Necessary and sufficient conditions for the finite-range well 1 − ln r to bind

In the continuum in three dimensions, H = −∇² − g v(r) (ħ = 1, mass ½), with v(r) = 1 − ln r for r < 1 and v = 0 beyond. For angular momenta ℓ = 0, 1, 2, 3, 4, 6 and 12, bound the coupling at which the first bound state appears.

Bounds and their coefficients are rounded outwards (lower bounds down, sufficient couplings up). The table of lower bounds and the errors come from the printed numbers.

With t = ln r and λ = ℓ + ½, a sector binds exactly when some w(t), which stands for √r times the radial function, has ∫(w′² + λ²w²) dt < g∫q w² dt, where q = r²v. Hölder's inequality and the sharp Sobolev inequality on the line then require g^p I(p) ≥ C(2λ)^(2p−1), with I(p) = ∫q^p dt and C = p^p Γ(p)²/((p − 1)^(p−1) Γ(2p)) (Glaser–Martin–Grosse–Thirring). p = 1 is Bargmann's condition.

I(1) = ∫₀¹ [r − r ln(r)] dr = 1/2 + 1/4 = 3/4 = 0.75, so g ≥ 8λ/3
I(5/4) ≈ 0.616182, so g ≥ 3.7983λ^(6/5)
I(3/2) ≈ 0.524504, so g ≥ 3.9265λ^(4/3)
I(2) = ∫₀¹ [r³ − 2r³ ln(r) + r³ ln²(r)] dr = 1/4 + 1/8 + 1/32 = 13/32 = 0.40625, so g ≥ 3.6232λ^(3/2)
I(3) = ∫₀¹ [r⁵ − 3r⁵ ln(r) + 3r⁵ ln²(r) − r⁵ ln³(r)] dr = 1/6 + 1/12 + 1/36 + 1/216 = 61/216 ≈ 0.282407, so g ≥ 2.9431λ^(5/3)
I(4) = ∫₀¹ [r⁷ − 4r⁷ ln(r) + 6r⁷ ln²(r) − 4r⁷ ln³(r) + r⁷ ln⁴(r)] dr = 1/8 + 1/16 + 3/128 + 3/512 + 3/4096 = 891/4096 ≈ 0.217529, so g ≥ 2.5125λ^(7/4)
I(6) = ∫₀¹ [r¹¹ − 6r¹¹ ln(r) + 15r¹¹ ln²(r) − 20r¹¹ ln³(r) + 15r¹¹ ln⁴(r) − 6r¹¹ ln⁵(r) + r¹¹ ln⁶(r)] dr = 1/12 + 1/24 + 5/288 + 5/864 + 5/3456 + 5/20736 + 5/248832 = 37289/248832 ≈ 0.149856, so g ≥ 2.0471λ^(11/6)
p → ∞ is Hardy's bound. q peaks at r = 1, and q ≤ 1 gives g ≥ λ².

The resulting lower bounds on g are:
ℓ | p = 1 | 5/4 | 3/2 | 2 | 3 | 4 | 6 | ∞
0 | 1.33 | 1.653 | 1.55 | 1.28 | 0.927 | 0.746 | 0.574 | 0.250
1 | 4.00 | 6.17 | 6.74 | 6.65 | 5.78 | 5.10 | 4.30 | 2.25
2 | 6.66 | 11.4 | 13.3 | 14.3 | 13.5 | 12.4 | 10.9 | 6.25
3 | 9.33 | 17.0 | 20.8 | 23.7 | 23.7 | 22.5 | 20.3 | 12.2
4 | 12.0 | 23.0 | 29.1 | 34.5 | 36.0 | 34.9 | 32.2 | 20.2
6 | 17.3 | 35.8 | 47.6 | 60.0 | 66.6 | 66.4 | 63.3 | 42.2
12 | 33.3 | 78.6 | 113 | 160 | 198 | 208 | 209 | 156

As v never rises, the s wave also needs √g ∫√v dr ≥ π/2 (Calogero–Cohn), and ∫√v dr ≈ 1.37894 gives g ≥ 1.29. Martin's s-wave condition is g² ∫v dr ∫r²v dr ≥ 1. Here ∫v dr = 1 + 1 = 2 and ∫r²v dr = 1/3 + 1/9 = 4/9 ≈ 0.444444, so g ≥ 1.06.

Any trial w gives a sufficient coupling, the left side's integral over the right's. Calogero's has a kink at r = R, and the Sobolev optimizers are smooth.
ℓ = 0: √min(r/R, R/r) with R = 0.67 gives 1/0.52186, or 1.92. √sech(ln(r/0.58)) gives (3π/8)/0.663944, or 1.775.
ℓ = 1: min(r/R, R/r)^(3/2) with R = 0.74 gives 3/0.32929, or 9.12. sech(3 ln(r/0.65)/2) gives 4/0.533521, or 7.50.
ℓ = 2: min(r/R, R/r)^(5/2) with R = 0.78 gives 5/0.24235, or 20.7. sech(5 ln(r/0.71)/2) gives (20/3)/0.421568, or 15.82.
ℓ = 3: min(r/R, R/r)^(7/2) with R = 0.81 gives 7/0.19239, or 36.4. sech(7 ln(r/0.75)/2) gives (28/3)/0.346950, or 26.91.
ℓ = 4: min(r/R, R/r)^(9/2) with R = 0.83 gives 9/0.15979, or 56.4. sech²(9 ln(r/0.75)/4) gives (72/5)/0.359686, or 40.04.
ℓ = 6: min(r/R, R/r)^(13/2) with R = 0.86 gives 13/0.11966, or 108.7. sech²(13 ln(r/0.79)/4) gives (104/5)/0.282365, or 73.7.
ℓ = 12: min(r/R, R/r)^(25/2) with R = 0.91 gives 25/0.068598, or 365. sech³(25 ln(r/0.84)/6) gives (320/7)/0.199304, or 229.4.

A validated node count gives the true thresholds, and relative errors are measured from the middle of its interval. The table has them for the better upper bound and for the best finite p above. Its last columns share out the latter's loss, unless that is negligible, between the two inequalities, in the true state (uncertified).
ℓ | between | upper bound's error | p | its error | Hölder's share | Sobolev's
0 | 1.7342 and 1.7343 | 2.3% | 5/4 | 4.7% | 89% | 11%
1 | 7.356 and 7.357 | 2.0% | 3/2 | 8.4% | 82% | 18%
2 | 15.584 and 15.585 | 1.5% | 2 | 8.2% | 86% | 14%
3 | 26.269 and 26.270 | 2.4% | 3 | 9.8% | 85% | 15%
4 | 39.332 and 39.333 | 1.8% | 3 | 8.5% | 86% | 14%
6 | 72.40 and 72.41 | 1.8% | 3 | 8.0% | 83% | 17%
12 | 225.33 and 225.34 | 1.8% | 6 | 7.2% | 82% | 18%